The least kinetic energy at given moments

(a) A state of a plane rotor has ⟨c⟩ = 2/3, ⟨c²⟩ = 7/12, ⟨c³⟩ = 1/2, ⟨c⁴⟩ = 11/24, ⟨c⁵⟩ = 5/12 and ⟨c⁶⟩ = 25/64, where c = cos θ and θ is its angle. Bound the least possible value T of ‖∇ψ‖² for such a state, with ‖ψ‖ = 1.
(b) As in (a), with ⟨c⟩ = 44/67, ⟨c²⟩ = 85/134, ⟨c³⟩ = 34/67, ⟨c⁴⟩ = 547/1072, ⟨c⁵⟩ = 115/268 and ⟨c⁶⟩ = 943/2144.
(c) As in (a), with ⟨c⟩ = 14/23, ⟨c²⟩ = 31/46, ⟨c³⟩ = 11/23, ⟨c⁴⟩ = 203/368, ⟨c⁵⟩ = 75/184 and ⟨c⁶⟩ = 353/736.

Bounds are rounded outwards (lower ones down, upper ones up). Gaps and percentages come from the rounded numbers as printed.

(a) Every real W(θ) gives T ≥ ⟨W′ − W²⟩. For W = ΣaᵢWᵢ that is a·b − a·Ma, with bᵢ = ⟨Wᵢ′⟩ and Mᵢⱼ = ⟨WᵢWⱼ⟩, and it is largest at Ma = b/2.

Take W₁ = sin θ:
  b₁ = ⟨c⟩ = 2/3
  M₁₁ = ⟨−c² + 1⟩ = −7/12 + 1 = 5/12
The best field is W = (4/5) sin θ, so T ≥ ((4/5)·(2/3))/2 = 4/15 > 0.2666.

Add W₂ = c sin θ:
  b₂ = ⟨2c² − 1⟩ = 7/6 − 1 = 1/6
  M₁₂ = ⟨−c³ + c⟩ = −1/2 + 2/3 = 1/6
  M₂₂ = ⟨−c⁴ + c²⟩ = −11/24 + 7/12 = 1/8
The best field is W = (8/7 − 6c/7) sin θ, so T ≥ ((8/7)·(2/3) − (6/7)·(1/6))/2 = 13/42 > 0.3095.

Add W₃ = c² sin θ:
  b₃ = ⟨3c³ − 2c⟩ = 3/2 − 4/3 = 1/6
  M₁₃ = ⟨−c⁴ + c²⟩ = −11/24 + 7/12 = 1/8
  M₂₃ = ⟨−c⁵ + c³⟩ = −5/12 + 1/2 = 1/12
  M₃₃ = ⟨−c⁶ + c⁴⟩ = −25/64 + 11/24 = 13/192
The best field is W = (16c²/15 − 22c/15 + 16/15) sin θ, so T ≥ ((16/15)·(2/3) − (22/15)·(1/6) + (16/15)·(1/6))/2 = 29/90 > 0.3222.

The given moments are those of ψ = 1 + c, as follows from ⟨cⁿ⁺²⟩/⟨cⁿ⟩ = (n + 1)/(n + 2) and odd moments vanishing on the bare measure. In those averages
  norm = ⟨c² + 2c + 1⟩ = 1/2 + 1 = 3/2
  kinetic = ⟨−c² + 1⟩ = −1/2 + 1 = 1/2
so T ≤ (1/2)/(3/2) = 1/3 < 0.3334.

So 0.3222 ≤ T ≤ 0.3334, a gap of 3.4% of the upper bound. The successive lower bounds 0.2666, 0.3095 and 0.3222 reach 80%, 92.8% and 96.6% of it.

(b) Take W₁ = sin θ:
  b₁ = ⟨c⟩ = 44/67
  M₁₁ = ⟨−c² + 1⟩ = −85/134 + 1 = 49/134
The best field is W = (44/49) sin θ, so T ≥ ((44/49)·(44/67))/2 = 968/3283 > 0.294852.

Add W₂ = c sin θ:
  b₂ = ⟨2c² − 1⟩ = 85/67 − 1 = 18/67
  M₁₂ = ⟨−c³ + c⟩ = −34/67 + 44/67 = 10/67
  M₂₂ = ⟨−c⁴ + c²⟩ = −547/1072 + 85/134 = 133/1072
The best field is W = (16c/3317 + 2972/3317) sin θ, so T ≥ ((2972/3317)·(44/67) + (16/3317)·(18/67))/2 > 0.294853.

Add W₃ = c² sin θ:
  b₃ = ⟨3c³ − 2c⟩ = 102/67 − 88/67 = 14/67
  M₁₃ = ⟨−c⁴ + c²⟩ = −547/1072 + 85/134 = 133/1072
  M₂₃ = ⟨−c⁵ + c³⟩ = −115/268 + 34/67 = 21/268
  M₃₃ = ⟨−c⁶ + c⁴⟩ = −943/2144 + 547/1072 = 151/2144
The best field is W = (−200928c²/459919 + 90416c/459919 + 444256/459919) sin θ, so T ≥ ((444256/459919)·(44/67) + (90416/459919)·(18/67) − (200928/459919)·(14/67))/2 > 0.297939.

The given moments are those of ψ = 1 + c + c²/2, as follows from ⟨cⁿ⁺²⟩/⟨cⁿ⟩ = (n + 1)/(n + 2) and odd moments vanishing on the bare measure. In those averages
  norm = ⟨c⁴/4 + c³ + 2c² + 2c + 1⟩ = 3/32 + 1 + 1 = 67/32
  kinetic = ⟨−c⁴ − 2c³ + 2c + 1⟩ = −3/8 + 1 = 5/8
so T ≤ (5/8)/(67/32) = 20/67 < 0.298508.

So 0.297939 ≤ T ≤ 0.298508, a gap of 0.19% of the upper bound. The successive lower bounds 0.294852, 0.294853 and 0.297939 reach 98.8%, 98.8% and 99.81% of it.

(c) Take W₁ = sin θ:
  b₁ = ⟨c⟩ = 14/23
  M₁₁ = ⟨−c² + 1⟩ = −31/46 + 1 = 15/46
The best field is W = (14/15) sin θ, so T ≥ ((14/15)·(14/23))/2 = 98/345 > 0.28405.

Add W₂ = c sin θ:
  b₂ = ⟨2c² − 1⟩ = 31/23 − 1 = 8/23
  M₁₂ = ⟨−c³ + c⟩ = −11/23 + 14/23 = 3/23
  M₂₂ = ⟨−c⁴ + c²⟩ = −203/368 + 31/46 = 45/368
The best field is W = (32c/43 + 82/129) sin θ, so T ≥ ((82/129)·(14/23) + (32/43)·(8/23))/2 = 958/2967 > 0.32288.

Add W₃ = c² sin θ:
  b₃ = ⟨3c³ − 2c⟩ = 33/23 − 28/23 = 5/23
  M₁₃ = ⟨−c⁴ + c²⟩ = −203/368 + 31/46 = 45/368
  M₂₃ = ⟨−c⁵ + c³⟩ = −75/184 + 11/23 = 13/184
  M₃₃ = ⟨−c⁶ + c⁴⟩ = −353/736 + 203/368 = 53/736
The best field is W = (−8208c²/7373 + 8032c/7373 + 20240/22119) sin θ, so T ≥ ((20240/22119)·(14/23) + (8032/7373)·(8/23) − (8208/7373)·(5/23))/2 > 0.34694.

The given moments are those of ψ = 1 + c + c², as follows from ⟨cⁿ⁺²⟩/⟨cⁿ⟩ = (n + 1)/(n + 2) and odd moments vanishing on the bare measure. In those averages
  norm = ⟨c⁴ + 2c³ + 3c² + 2c + 1⟩ = 3/8 + 3/2 + 1 = 23/8
  kinetic = ⟨−4c⁴ − 4c³ + 3c² + 4c + 1⟩ = −3/2 + 3/2 + 1 = 1
so T ≤ 1/(23/8) = 8/23 < 0.34783.

So 0.34694 ≤ T ≤ 0.34783, a gap of 0.26% of the upper bound. The successive lower bounds 0.28405, 0.32288 and 0.34694 reach 82%, 92.8% and 99.74% of it.